The octupole polarizability of a Coulomb tail with a modified core, in two dimensions

One particle moves in the 2D continuum with H = −½∇² + V and V = −1/(4r) − (5/4)/(r + 2). The positive function ψ = (1 + r/2) exp(−r) solves Hψ = Eψ with E = −1/2, and so is the ground state. For W = r³ cos 3φ, bound α = 2⟨Wψ|(H − E)⁻¹|Wψ⟩/⟨ψ|ψ⟩ from both sides, using only averages in ψ. Bounds are rounded outwards. Widths are taken from the printed bounds; other table entries, intermediate steps and diagnostics use unrounded values.

As an exception, percentages come from the printed numbers.

The density ψ² has ⟨r⁴⟩ = 795/38, ⟨r⁵⟩ = 1440/19, ⟨r⁶⟩ = 315, ⟨r⁷⟩ = 28035/19 and ⟨r⁸⟩ = 292005/38. With u = rψ′/ψ, ⟨u²r⁴⟩ = 8505/38, ⟨u²r⁵⟩ = 20475/19 and ⟨u²r⁶⟩ = 218295/38, and by parts ⟨2urᵏ⟩ = −(k + 2)⟨rᵏ⟩. The angular factor Y = cos 3φ has mean square 1/2, and −r²∇²Y = 9Y.

For a trial response Fψ, the energy above E is ½⟨|∇F|²⟩, so Hylleraas's principle reads α ≥ ⟨4FW − |∇F|²⟩. With F = f(r)Y this is (1/2)⟨4fr³ − f′² − 9f²/r²⟩. The best multiple of r³ gives Kirkwood's α ≥ (1/2)×630²/(7155/19) = 27930/53 ≈ 526.9. Adding r⁴ gives the matrix [7155/19, 30240/19; 30240/19, 7875] and source v = (630, 56070/19), so f = 6734r³/11013 + 922r⁴/3671 and α ≥ (1/2)×1126.40 ≈ 563.19.

From above, take any flow J that carries the induced charge, −∇·(ψ²J) = 2ψ²W. Then ⟨4FW − |∇F|²⟩ = ⟨|J|² − |J − ∇F|²⟩, so α ≤ ⟨|J|²⟩ (Thomson's principle), with no need for a gap. For J = aY r̂ + br∇Y, any a(r) fixes 9b = 2r⁴ + ra′ + (1 + 2u)a, and α ≤ (1/2)⟨a² + 9b²⟩. A purely angular flow gives α ≤ (2/9)⟨r⁸⟩ = 32445/19 ≈ 1708. For a = cr², the bound is (1/18)[584010/19 − 2×3150c + Bc²], with B = 4×(8505/38) − 18×(795/38) = 9855/19. At c = 1330/219 it is α ≤ 2683205/4161 ≈ 644.9. Two terms have B = [9855/19, 41580/19; 41580/19, 203175/19] and the source 5v, so a = 11830r²/6429 + 2150r³/2143 and α ≤ 68795405/122151 ≈ 563.20.

With n terms on each side (powers 3, 4, 5, 6, … in f, and one lower in a):
n | ms | α ≥ | α ≤ | width/α
1 | 1 | 526 | 645 | 21%
2 | 3 | 563.19947 | 563.19969 | 3.9×10⁻⁵%
3 | 5 | 563.199549 | 563.199584 | 6.2×10⁻⁶%

Before rounding, the width is exactly ⟨|J − ∇F|²⟩. Kirkwood's value, 27930/53, is 6.4% too low. Read backwards with the last row, Unsöld's α ≤ 2⟨W²⟩/Δ limits the gap Δ from E to this channel's spectrum to at most 0.5594, which says less than the continuum's threshold, 1/2 above E.